13 repelling beads joined by 24 springs

Classical beads a to m move in a plane. Each of the springs ab, ae, al, am, bc, bj, bl, cd, ce, de, dh, dm, ef, fg, fh, gh, gk, gm, hi, ij, ik, jk, jm, kl has the energy r²/2, and each of the 78 pairs of beads adds −ln r, r being their distance. Springs can cross. Enclose the lowest energy E₀.

Bounds are rounded outwards (lower ones down, upper ones up), the best c down, and energies in other dimensions up. Unless stated otherwise, gaps come from the printed bounds.

For any w > 0, −ln r ≥ m(w) − wr²/2 with m = (1 + ln w)/2, and equality at w = 1/r². Giving each pair a weight w leaves Σ m(w) plus a quadratic form in the positions, with the matrix Ω = L − L(w), where L is the springs' graph Laplacian and L(w) that of the weights. So Ω ⪰ 0 proves E₀ ≥ Σ m(w).

Equal weights. The degrees are 4, 4, 3, 4, 4, 3, 4, 4, 3, 4, 4, 3, 4, and det(λ − L) = λ(λ − 4)(λ − 6)²(λ² − 5λ + 5)²(λ² − 7λ + 11)(λ³ − 15λ² + 71λ − 104). Its lowest nonzero root, 1.382, must cover the eigenvalue 13w of L(w), so w = 0.1063 (rounded down) and E₀ ≥ −48.42.

Paths. There are 24, 38, 16 pairs at graph distances D = 1, 2, 3. Try w = c/D². By Cauchy–Schwarz a pair's r² is at most D times the sum of r² along a shortest path, so it loads each spring there by c/D, shared equally among such paths. The loads, divided by c, are
bc ef hi kl: 1 + 4/2 + (37/12)/3 = 4.0278
ae bj dh gk: 1 + 4/2 + (17/6)/3 = 3.9444
am dm gm jm: 1 + 4/2 + (5/3)/3 = 3.5556
al cd fg ij: 1 + 3/2 + 2/3 = 3.1667
ab de gh jk: 1 + 2/2 + (4/3)/3 = 2.4444
bl ce fh ik: 1 + 2/2 + (13/12)/3 = 2.3611
Loads up to 1 keep Ω ⪰ 0, so c ≈ 0.2483. The unrounded c gives m ≈ −0.1966, −0.8898, −1.2952 and E₀ ≥ −59.26. Testing Ω directly allows c = 0.3868, for −41.97.

Free weights. E is convex in the Gram matrix of the beads, so its minimum in 12 dimensions is easy to find, and its unrounded distances give the best w, here rounded down.
pairs | D | r | w | m | r in 2D
ab de gh jk | 1 | 1.170 | 0.73 | 0.3426 | 0.91
ae bj dh gk | 1 | 2.195 | 0.207 | −0.2875 | 2.27
al cd fg ij | 1 | 1.708 | 0.342 | −0.0365 | 1.90
am dm gm jm | 1 | 1.722 | 0.337 | −0.0438 | 1.62
bc ef hi kl | 1 | 2.313 | 0.186 | −0.3410 | 2.40
bl ce fh ik | 1 | 1.442 | 0.48 | 0.1330 | 1.23
ac df gi jl | 2 | 2.015 | 0.246 | −0.2012 | 1.65
ad aj dg gj | 2 | 2.571 | 0.151 | −0.4452 | 2.29
af cj di gl | 2 | 3.661 | 0.0746 | −0.7978 | 3.76
ag dj | 2 | 3.241 | 0.0952 | −0.6759 | 3.24
ak bd eg hj | 2 | 3.019 | 0.109 | −0.6082 | 3.18
be bk eh hk | 2 | 2.992 | 0.111 | −0.5991 | 3.17
bi ch el fk | 2 | 3.799 | 0.0692 | −0.8354 | 4.10
bm em hm km | 2 | 2.092 | 0.228 | −0.2392 | 2.24
cf cl fi il | 2 | 3.546 | 0.0795 | −0.7660 | 3.54
cm fm im lm | 2 | 2.431 | 0.169 | −0.3889 | 2.50
ah bg dk ej | 3 | 3.750 | 0.0711 | −0.8218 | 3.80
ai cg dl fj | 3 | 3.889 | 0.0661 | −0.8583 | 3.88
bf ck ei hl | 3 | 4.390 | 0.0518 | −0.9802 | 4.59
bh ek | 3 | 4.134 | 0.0585 | −0.9194 | 4.48
ci fl | 3 | 4.704 | 0.0451 | −1.0494 | 5.00
Ω has the diagonal 1.42, 1.587, 1.111, 1.42, 1.587, 1.111, 1.42, 1.587, 1.111, 1.42, 1.587, 1.111, 1.064, and exact elimination finds only the positive pivots 1.42, 1.54, 0.685, 0.839, 0.555, 0.509, 0.731, 0.148, 0.234, 0.02, 0.02, 0.008. So E₀ ≥ −36.39. Weights of 14 digits (0.01 s) give −36.32, and with the best of 150 descents in 2D,
−36.32 ≤ E₀ ≤ −35.60.

Relative to the spring energy, which the virial theorem fixes at 39, the gap is 33% with equal weights, 61% with paths, 16% with the best c and 1.8% with free weights. The relaxed optimum spans 3 dimensions (numerically), with Σx² = 24.9, 24.9, 3.28 along its principal axes. The trial has Σx² = 27.8, 27.8. Of the gap, from unrounded values, 4.8% is the quadratic form Ω, and the tangents lose 95.2%, led by the rows of ab (29.7%), ac (20.3%) and bl (12.4%). The best energies found in 1D (−12.83) and in 3D (−36.31) obey the same bound.